Ground state of a quantum graph with one independent loop and six Dirichlet ends

The wires are AB, AC, BD, BE, EF, EG, EH, FI, GI, HK, IJ, JM, KL, AO, FO, GO, HO, JO, KO of length 1. On each, the Hamiltonian is −d²/dx². At an end marked O, ψ = 0. At the vertices A to M, ψ is continuous and its outgoing slopes add up to zero. Bound the lowest level λ₁.

Bounds are rounded outwards (lower ones down, upper ones up), and the tabulated energies are rounded up. Gaps come from the printed bounds.

The total length is 19, and cutting AC, BD, JM or KL would isolate a part from O, so rearrangement onto an interval with one free end gives λ₁ ≥ π²/1444 ≥ 0.00683.

The torsion function w solves −w″ = 1. Its vertex values, named after the vertices, obey Σ(own − neighbour's)/ℓ = Σℓ/2, summed over a vertex's wires, of lengths ℓ:

6A − 2B − 2C = 3
−2A + 6B − 2D − 2E = 3
−2A + 2C = 1
−2B + 2D = 1
−B + 4E − F − G − H = 2
−2E + 6F − 2I = 3
−2E + 6G − 2I = 3
−2E + 6H − 2K = 3
−2F − 2G + 6I − 2J = 3
−2I + 6J − 2M = 3
−2H + 6K − 2L = 3
−2K + 2L = 1
−2J + 2M = 1

So (A, B, C, D, E, F, G, H, I, J, K, L, M) = (1068, 1468, 1235, 1635, 1200, 925, 925, 814, 1074, 871, 741, 908, 1038)/334.

wire | ℓ | w, with x from the first end | maximum | ∫w | ∫w²
AB | 1 | 534/167 + 567x/334 − x²/2 | 4.395 at B | 3.87974 | 15.1733
AC | 1 | 534/167 + x − x²/2 | 3.698 at C | 3.53094 | 12.4897
BD | 1 | 734/167 + x − x²/2 | 4.895 at D | 4.72854 | 22.3813
BE | 1 | 734/167 − 101x/334 − x²/2 | 4.395 at B | 4.07735 | 16.6798
EF | 1 | 600/167 − 54x/167 − x²/2 | 3.593 at E | 3.26447 | 10.7147
EG | 1 | 600/167 − 54x/167 − x²/2 | 3.593 at E | 3.26447 | 10.7147
EH | 1 | 600/167 − 219x/334 − x²/2 | 3.593 at E | 3.09830 | 9.7122
FI | 1 | 925/334 + 158x/167 − x²/2 | 3.217 at x = 158/167 | 3.07585 | 9.4788
GI | 1 | 925/334 + 158x/167 − x²/2 | 3.217 at x = 158/167 | 3.07585 | 9.4788
HK | 1 | 407/167 + 47x/167 − x²/2 | 2.477 at x = 47/167 | 2.41118 | 5.8191
IJ | 1 | 537/167 − 18x/167 − x²/2 | 3.216 at I | 2.99501 | 9.0023
JM | 1 | 871/334 + x − x²/2 | 3.108 at M | 2.94112 | 8.6724
KL | 1 | 741/334 + x − x²/2 | 2.719 at L | 2.55190 | 6.5344
AO | 1 | 534/167 − 901x/334 − x²/2 | 3.198 at A | 1.68214 | 3.6830
FO | 1 | 925/334 − 379x/167 − x²/2 | 2.769 at F | 1.46806 | 2.7958
GO | 1 | 925/334 − 379x/167 − x²/2 | 2.769 at G | 1.46806 | 2.7958
HO | 1 | 407/167 − 647x/334 − x²/2 | 2.437 at H | 1.30190 | 2.1913
JO | 1 | 871/334 − 352x/167 − x²/2 | 2.608 at J | 1.38723 | 2.4925
KO | 1 | 741/334 − 287x/167 − x²/2 | 2.219 at K | 1.19261 | 1.8339

For a positive function, the least value of −w″/w is a lower bound (Barta), so λ₁ ≥ 1/max w ≥ 0.2042. As a trial state, w gives λ₁ ≤ ∫w/∫w² ≈ 51.3947/162.644, at most 0.3160.

Grounding one more vertex (ψ = 0 there) gives a lowest level of at most λ₂. The new torsion function peaks at 2.975 for A, 104/37 for B, 3.943 for C, 62/21 for D, 5/2 for E, 4.059 for F, 4.059 for G, 169/40 for H, 145/34 for I, 4.656 for J, 4.659 for K, 4.785 for L and 110/23 for M. With E grounded it has A = 2, B = 2, C = 5/2, D = 5/2, F = 25/22, G = 25/22, H = 1, I = 21/11, J = 43/22, K = 3/2, L = 2, M = 27/11 and peaks at C and at D, so Barta gives λ₂ ≥ 0.400.

With more digits, the energy of w is 51.39471/162.6437 ≈ 0.315996, and its variance is 19/162.6437 − 0.315996² ≈ 0.016966. Temple's bound is 0.315996 − 0.016966/(0.4 − 0.315996), so λ₁ ≥ 0.1140, no better than Barta's 0.2042. Each further step solves −v″ = w and replaces w by v. The table gives its energy and variance, and Temple's bound both with λ₂ ≥ 0.4 and with λ₂ ≥ 0.543, which an exact count of levels proves.

step | upper | variance | lower, with 0.4 | with 0.543 | smaller gap/upper | time so far
1 | 0.3160 | 0.016966 | 0.1140 | 0.2412 | 24% | <1 ms
2 | 0.3053 | 0.000970 | 0.2950 | 0.3012 | 1.3% | 2 ms
3 | 0.3029 | 0.00025 | 0.3003 | 0.3018 | 0.36% | 4 ms
4 | 0.302212 | 7.04×10⁻⁵ | 0.30149 | 0.30191 | 0.10% | 7 ms